Testing twelve moments of four fermion modes

The c are fermion operators, and n = c†c. Does any state have these means?
  (a) ⟨n₃⟩ = 0.88, ⟨n₄⟩ = 0.9, ⟨n₁n₂⟩ = 0.16, ⟨n₁n₃⟩ = 0.14, ⟨n₁n₄⟩ = 0, ⟨n₂n₄⟩ = 0.46, ⟨n₃n₄⟩ = 0.64, ⟨c†₃c₄⟩ = 0.2, ⟨n₁c†₂c₃⟩ = −0.12, ⟨n₁c†₃c₄⟩ = −0.2, ⟨n₃c†₂c₄⟩ = 0.1, ⟨n₄c†₂c₃⟩ = 0.22
  (b) ⟨n₃⟩ = 0.2, ⟨n₄⟩ = 0.96, ⟨n₁n₂⟩ = 0, ⟨n₁n₃⟩ = 0.04, ⟨n₁n₄⟩ = 0.06, ⟨n₂n₄⟩ = 0.64, ⟨n₃n₄⟩ = 0.16, ⟨c†₃c₄⟩ = −0.08, ⟨n₁c†₂c₃⟩ = 0, ⟨n₁c†₃c₄⟩ = −0.08, ⟨n₃c†₂c₄⟩ = 0.2, ⟨n₄c†₂c₃⟩ = 0.32
  (c) ⟨n₃⟩ = 0.9, ⟨n₄⟩ = 0.5, ⟨n₁n₂⟩ = 0.1, ⟨n₁n₃⟩ = 0.1, ⟨n₁n₄⟩ = 0.1, ⟨n₂n₄⟩ = 0, ⟨n₃n₄⟩ = 0.4, ⟨c†₃c₄⟩ = 0.1, ⟨n₁c†₂c₃⟩ = 0, ⟨n₁c†₃c₄⟩ = 0.1, ⟨n₃c†₂c₄⟩ = 0.4, ⟨n₄c†₂c₃⟩ = −0.2
  (d) ⟨n₃⟩ = 0.65, ⟨n₄⟩ = 0.95, ⟨n₁n₂⟩ = 0.05, ⟨n₁n₃⟩ = 0.15, ⟨n₁n₄⟩ = 0, ⟨n₂n₄⟩ = 0.1, ⟨n₃n₄⟩ = 0.05, ⟨c†₃c₄⟩ = −0.1, ⟨n₁c†₂c₃⟩ = −0.25, ⟨n₁c†₃c₄⟩ = −0.5, ⟨n₃c†₂c₄⟩ = −0.35, ⟨n₄c†₂c₃⟩ = −0.2

(a) For A = x₁·n₃c₁ + x₂·c†₃c₄c₁ + x₃·c†₄c₂c₁ + x₄·c†₄c₃c₁ with real x, every state has ⟨A†A + AA†⟩ = xᵀMx ≥ 0 (the T2 condition). Here Mᵢⱼ is the real part of ⟨Oᵢ†Oⱼ + OⱼOᵢ†⟩, for the operators O in A. The given means are real, so the adjoint of each operator has the same mean:
  M₁₁ = ⟨n₃⟩; M₁₂ = ⟨n₁c†₃c₄⟩; M₁₃ = ⟨n₃c†₂c₄⟩; M₁₄ = ⟨c†₃c₄⟩ − ⟨n₁c†₃c₄⟩
  M₂₂ = ⟨n₃⟩ − ⟨n₁n₃⟩ + ⟨n₁n₄⟩ − ⟨n₃n₄⟩; M₂₃ = 0; M₂₄ = 0
  M₃₃ = ⟨n₄⟩ + ⟨n₁n₂⟩ − ⟨n₁n₄⟩ − ⟨n₂n₄⟩; M₃₄ = ⟨n₁c†₂c₃⟩ − ⟨n₄c†₂c₃⟩
  M₄₄ = ⟨n₄⟩ + ⟨n₁n₃⟩ − ⟨n₁n₄⟩ − ⟨n₃n₄⟩
With the given numbers, M = [[0.88, −0.2, 0.1, 0.4], [−0.2, 0.1, 0, 0], [0.1, 0, 0.6, −0.34], [0.4, 0, −0.34, 0.4]]. No principal 2 × 2 minor is negative. Completing squares,
  50xᵀMx = 5(−2x₁ + x₂)² + (1/20)(20x₁ − 17x₃ + 20x₄)² + (2x₁ + 11x₃)² − (2109/20)x₃².

The squared forms are independent, so a negative coefficient makes xᵀMx negative for some x, and no state has these means. For example, A = n₃c₁ + c†₃c₄c₁ − c†₄c₂c₁ − c†₄c₃c₁ demands 2⟨n₃⟩ + 2⟨n₄⟩ − 2⟨c†₃c₄⟩ + ⟨n₁n₂⟩ − ⟨n₁n₄⟩ − ⟨n₂n₄⟩ − 2⟨n₃n₄⟩ + 2⟨n₁c†₂c₃⟩ + 4⟨n₁c†₃c₄⟩ − 2⟨n₃c†₂c₄⟩ − 2⟨n₄c†₂c₃⟩ ≥ 0, but 2·0.88 + 2·0.9 − 2·0.2 + 0.16 − 0.46 − 2·0.64 + 2·(−0.12) + 4·(−0.2) − 2·0.1 − 2·0.22 = −0.1.

(b) With the given numbers, M = [[0.2, −0.08, 0.2, 0], [−0.08, 0.06, 0, 0], [0.2, 0, 0.26, −0.32], [0, 0, −0.32, 0.78]]. Completing squares,
  50xᵀMx = (1/3)(−4x₁ + 3x₂)² + (2/21)(7x₁ + 15x₃)² + (1/39)(−16x₃ + 39x₄)² − (4093/273)x₃².

No state has these means: A = n₃c₁ + c†₃c₄c₁ − c†₄c₂c₁ demands 2⟨n₃⟩ + ⟨n₄⟩ + ⟨n₁n₂⟩ − ⟨n₁n₃⟩ − ⟨n₂n₄⟩ − ⟨n₃n₄⟩ + 2⟨n₁c†₃c₄⟩ − 2⟨n₃c†₂c₄⟩ ≥ 0, but 2·0.2 + 0.96 − 0.04 − 0.64 − 0.16 + 2·(−0.08) − 2·0.2 = −0.04.

(c) With the given numbers, M = [[0.9, 0.1, 0.4, 0], [0.1, 0.5, 0, 0], [0.4, 0, 0.5, 0.2], [0, 0, 0.2, 0.1]]. Completing squares,
  10xᵀMx = (2x₃ + x₄)² + (4x₁ + x₃)² + (1/5)(x₁ + 5x₂)² − (36/5)x₁².

No state has these means: A = n₃c₁ − 2c†₄c₂c₁ + 3c†₄c₃c₁ demands ⟨n₃⟩ + 13⟨n₄⟩ + 6⟨c†₃c₄⟩ + 4⟨n₁n₂⟩ + 9⟨n₁n₃⟩ − 13⟨n₁n₄⟩ − 4⟨n₂n₄⟩ − 9⟨n₃n₄⟩ − 12⟨n₁c†₂c₃⟩ − 6⟨n₁c†₃c₄⟩ − 4⟨n₃c†₂c₄⟩ + 12⟨n₄c†₂c₃⟩ ≥ 0, but 0.9 + 13·0.5 + 6·0.1 + 4·0.1 + 9·0.1 − 13·0.1 − 9·0.4 − 6·0.1 − 4·0.4 + 12·(−0.2) = −0.2.

(d) With the given numbers, M = [[0.65, −0.5, −0.35, 0.4], [−0.5, 0.45, 0, 0], [−0.35, 0, 0.9, −0.05], [0.4, 0, −0.05, 1.05]]. Completing squares,
  20xᵀMx = (1/9)(−10x₁ + 9x₂)² + (1/153)(17x₁ − 63x₃ + 72x₄)² − (1/2295)(135x₃ − 487x₄)² + (12212/135)x₄².

No state has these means: A = 2n₃c₁ + 2c†₃c₄c₁ + c†₄c₂c₁ − c†₄c₃c₁ demands 8⟨n₃⟩ + 2⟨n₄⟩ − 4⟨c†₃c₄⟩ + ⟨n₁n₂⟩ − 3⟨n₁n₃⟩ + 2⟨n₁n₄⟩ − ⟨n₂n₄⟩ − 5⟨n₃n₄⟩ − 2⟨n₁c†₂c₃⟩ + 12⟨n₁c†₃c₄⟩ + 4⟨n₃c†₂c₄⟩ + 2⟨n₄c†₂c₃⟩ ≥ 0, but 8·0.65 + 2·0.95 − 4·(−0.1) + 0.05 − 3·0.15 − 0.1 − 5·0.05 − 2·(−0.25) + 12·(−0.5) + 4·(−0.35) + 2·(−0.2) = −0.55.